Delsarte–Yudin bounds for 18 particles on a circle with the Hertzian repulsion max(0, 1 − r/1.4)^(5/2)

N = 18 classical particles lie on the unit circle in ℝ², and r is the chord between two. The energy E sums max(0, 1 − r/1.4)^(5/2) over all 153 pairs, and E₀ is its minimum. Particles may coincide.

Bounds are rounded outwards (lower ones down, upper ones up). Gaps and the slack on the trial come from the printed bounds, and shares of the slack are rounded so that they add up.

Write max(0, 1 − r/1.4)^(5/2) as f(t), with t = x·y = 1 − r²/2. For a pair at the angle θ put P_k(t) = cos kθ. By the addition theorem, each structure factor S_k = 1 + (1/9) Σ_pairs P_k(t) is a sum of squares. For h = Σ c_k P_k,
E = 162 c₀ − 9 h(1) + Σ_pairs (f − h) + 9 Σ_(k≥1) c_k S_k,
so E₀ ≥ 162 c₀ − 9 h(1) if h ≤ f and c₁, c₂, … ≥ 0. Numerically f = 0.130 + 0.239 P₁ + 0.185 P₂ + 0.123 P₃ + 0.0737 P₄ + 0.0448 P₅ + 0.0307 P₆ + 0.0233 P₇ + 0.0180 P₈ + … No coefficient with 1 ≤ k ≤ 20 is below −10⁻⁵.

Linear programs find h, and interval arithmetic proves h ≤ f. The dual optimum (uncertified) gives a particle w partners at each contact point t, and its first negative S_k shows the least degree worth trying next. Up to degree 1 nothing beats h = 0 noticeably.
degree | t (w) with w ≥ 0.01 | f(t) | lower bound | next S_k ≤ −0.002 (k ≤ 30) | seconds
2 | −1 (5.9), 0.438 (11.1) | 0, 0.029 | 2.8 | S₃ = −16 | 0.04
3 | −0.717 (8.8), 0.651 (8.2) | 0, 0.103 | 7.58 | S₄ = −16 | 0.08
4 | −1 (3.5), −0.33 (7), 0.758 (6.4) | 0, 0, 0.18 | 10.38 | S₅ = −15 | 0.08
5 | −0.87 (5.9), −0.027 (5.8), 0.82 (5.2) | 0, 0, 0.247 | 11.63 | S₆ = −15 | 0.09
7 | −0.926 (4.4), −0.398 (4.4), 0.349 (4.3), 0.883 (3.8) | 0, 0, 0.015, 0.347 | 12.439 | S₈ = −15 | 0.09
9 | −0.952 (3.5), −0.599 (3.5), −0.043 (2.7), 0.038 (0.83), 0.552 (3.4), 0.913 (3) | 0, 0, 0, 8×10⁻⁶, 0.06, 0.413 | 12.842 | S₁₀ = −14 | 0.1
12 | −1 (1.4), …, −0.147 (2.7), 0.315 (2.7), 0.701 (2.6), 0.933 (2.3) | 0, …, 0, 0.011, 0.134, 0.469 | 12.9809 | S₁₃ = −12 | 0.1
30 | −1 (1), …, 0.174 (2), 0.5 (2), 0.766 (2), 0.94 (2) | 0, …, 0.002, 0.044, 0.187, 0.491 | 13.0113211 | – | 0.2

The best of 300 descents has, numerically, the same distances around every particle. Its pairs lie at t = −1 (×9), −0.940 (×18), −0.766 (×18), −1/2 (×18), −0.174 (×18), 0.174 (×18), 1/2 (×18), 0.766 (×18), 0.940 (×18), where f = 0, 0, 0, 0, 0, 0.001910, 0.04363, 0.1870, 0.4903 (at the unrounded t). Its S_k start 0, 0, 0, 0, 0, 0, 0, 0. Its verified energy gives 13.0113211 ≤ E₀ ≤ 13.0113212. Random positions average 19.908, so the correlation energy (the amount that the upper bound saves) is 6.897. Relative to the correlation energy, the gap is 148% at degree 2, 79% at 3, 38% at 4, 20% at 5, 8.3% at 7, 2.5% at 9, 0.44% at 12 and under 0.0001% at 30.

A short certificate is exactly
h = 0.1193 + 0.2181 P₁ + 0.1651 P₂ + 0.1042 P₃ + 0.0563 P₄ + 0.0284 P₅ + 0.0152 P₆ + 0.0089 P₇ + 0.0046 P₈ + 0.0016 P₉,
with h ≤ f proved on 32 subintervals. It has h(1) = 0.7217 against f(1) = 1, so E₀ ≥ 12.831. Its slack on the trial is 0.180. From unrounded values, the S_k supply under 0.1% of that. The table shares out the rest, assigning the trial's pairs to the nearest local minimum of f − h.
t | P₁, P₂, P₃, P₄, P₅, P₆, P₇, P₈, P₉ | f | h | pairs | share of slack
−0.945 | −0.945, 0.786, −0.541, 0.236, 0.095, −0.415, 0.69, −0.889, 0.99 | 0 | −0.00007 | 27 | 4.2%
−0.621 | −0.621, −0.229, 0.905, −0.895, 0.207, 0.638, −1, 0.603, 0.25 | 0 | −0.00014 | 36 | 8.4%
−0.054 | −0.054, −0.994, 0.161, 0.977, −0.267, −0.948, 0.369, 0.908, −0.467 | 0 | −0.00008 | 18 | 2.8%
0.029 | 0.029, −0.998, −0.087, 0.993, 0.145, −0.985, −0.202, 0.973, 0.258 | 1×10⁻⁶ | −0.00010 | 18 | 6.6%
0.552 | 0.552, −0.391, −0.983, −0.695, 0.216, 0.933, 0.814, −0.034, −0.852 | 0.05970 | 0.05968 | 18 | 2.4%
0.913 | 0.913, 0.667, 0.305, −0.11, −0.506, −0.814, −0.98, −0.976, −0.802 | 0.41297 | 0.41296 | 36 | 75.6%

The same h gives E₀ ≥ 0.05965N² − 0.36085N for every N.
N | lower | upper
16 | 9.4968 | 9.5929
17 | 11.104 | 11.236
18 | 12.831 | 13.0113212
19 | 14.677 | 14.922
20 | 16.643 | 16.961